The Ising ferromagnet in a field on a three-dimensional net with coordination 5, from its Lee–Yang zeros

The infinite net has sites A, B, C and D in each cell (r₁,r₂,r₃). The bonds are A–B, A–C, A–C(1,0,0), A–C(0,0,−1), A–D(1,−1,0), B–C(0,1,0), B–D, B–D(1,0,0), B–D(0,0,−1), C–D and their translates, where a bare letter means cell 0. Relative to all spins up, each bond of unlike spins has weight u = e^(−2βJ) = 3/5, and each down spin z = e^(−2βh) = 2/3. Bound p = lim (ln Z)/N per site.

Bounds are rounded outwards (lower ones down, upper ones up), and the table's gaps come from the printed numbers.

By Lee and Yang all zeros lie at z = e^(iθ), so p is the mean of g(x) = ½ ln(1/9 + (2/3)x) over x = 2 − 2cos θ in [0, 4], and g's derivatives alternate in sign. The cluster expansion p = Σ bₖzᵏ gives cₖ = ⟨cos kθ⟩ = −k bₖ, and then ⟨x⟩ = 2 − 2c₁, ⟨x²⟩ = 6 − 8c₁ + 2c₂, and so on.

A cell has four sites of coordination 5, ten bonds, no triangles and five four-rings. Expanding the density of down spins on Weitz's tree of self-avoiding walks gives:
b₁ = u⁵, so c₁ = −243/3125
b₂ = (5/2)u⁸ − 3u¹⁰, so c₂ ≈ −0.04770
b₃ = 10u¹¹ − 25u¹³ + (46/3)u¹⁵, so c₃ ≈ −0.03251
b₄ = (5/4)u¹² + 45u¹⁴ − (735/4)u¹⁶ + 235u¹⁸ − (391/4)u²⁰, so c₄ ≈ −0.02576
b₅ = 15u¹⁵ + 200u¹⁷ − 1280u¹⁹ + 2595u²¹ − 2235u²³ + (3526/5)u²⁵, so c₅ ≈ −0.02094
b₆ = 3u¹⁶ + 127u¹⁸ + 771u²⁰ − 8465u²² + (148415/6)u²⁴ − 33308u²⁶ + 21643u²⁸ − 5507u³⁰, so c₆ ≈ −0.01788
The next cₖ are about −0.0155, −0.0138, −0.0125.

For k = 0, 1, …, the moments mₖ = ⟨xᵏ⟩ begin 1, 6736/3125, then about 6.52668, 21.8254, 76.5065, 275.664. The means of (4 − x)xᵏ begin 5764/3125, then about 2.09540, 4.28130, 10.7951, 30.3624. These means, and the rules and series below, use the unrounded cₖ.

A Gauss, Radau or Lobatto rule replaces the spectrum by a few weighted nodes with the same moments up to order K, fixing none, one or both ends of x's range as nodes. The others are the roots of a polynomial that is orthogonal under the weight which vanishes at those ends. The rule integrates a Hermite interpolant of g, whose remainder has one sign, so rules with a node at 0 give lower bounds and the others upper bounds.
K = 1: Lobatto gives 0.4611 g(0) + 0.5389 g(4) ≈ −0.507 + 0.275, so p ≥ −0.232.
   Gauss gives g(2.156), so p ≤ 0.219.
K = 2: Radau gives 0.2881 g(0) + 0.7119 g(3.028) ≈ −0.317 + 0.269, so p ≥ −0.048.
   Radau gives 0.6440 g(1.136) + 0.3560 g(4) ≈ −0.045 + 0.182, so p ≤ 0.137.
K = 3: Lobatto gives 0.2047 g(0) + 0.5241 g(2.043) + 0.2712 g(4) ≈ −0.2249 + 0.1015 + 0.1385, so p ≥ 0.015.
   Gauss, from the roots of x² − 4.12518x + 2.36522, gives 0.4662 g(0.6882) + 0.5338 g(3.437) ≈ −0.131 + 0.234, so p ≤ 0.103.
K = 4: Radau, from the roots of x² − 5.0508x + 5.1680, gives 0.1563 g(0) + 0.4106 g(1.426) + 0.4331 g(3.625) ≈ −0.172 + 0.012 + 0.201, so p ≥ 0.041.
   Radau, from the roots of x² − 3.1204x + 1.2238, gives 0.3610 g(0.4600) + 0.42304 g(2.6604) + 0.2160 g(4) ≈ −0.1575 + 0.1341 + 0.1103, so p ≤ 0.087.

Gaps are relative to the last row's midpoint, p ≈ 0.0679.
K | p ≥ | p ≤ | gap/p
5 | 0.053 | 0.079 | 38%
6 | 0.060 | 0.075 | 22%
7 | 0.0635 | 0.0716 | 12%
8 | 0.0654 | 0.0702 | 7.1%
9 | 0.0664 | 0.0693 | 4.3%
These rules and 9 exact moments took 2 s. Up to K = 2 the lower rules don't beat the trivial p ≥ 0. The cluster expansion begins with about 0.05184 + 0.01060 + 0.003211 + 0.001272 ≈ 0.06692. Over a range of z, until the bounds grow wide, K = 8 gives:
z | p ≥ | p ≤
1/10 | 0.008026 | 0.008027
1/4 | 0.021129 | 0.021131
1/2 | 0.04660 | 0.04699
2/3 | 0.0654 | 0.0702
3/4 | 0.073 | 0.087

The magnetization is M = ⟨(5/9)/(1/9 + (2/3)x)⟩. That function's derivatives have the opposite signs, so the K = 9 rules swap sides and give 0.787 ≤ M ≤ 0.842. Using only |cₖ| ≤ 1 beyond order 9 would leave a gap of 0.0090 in p, 3.1 times the one in the row K = 9.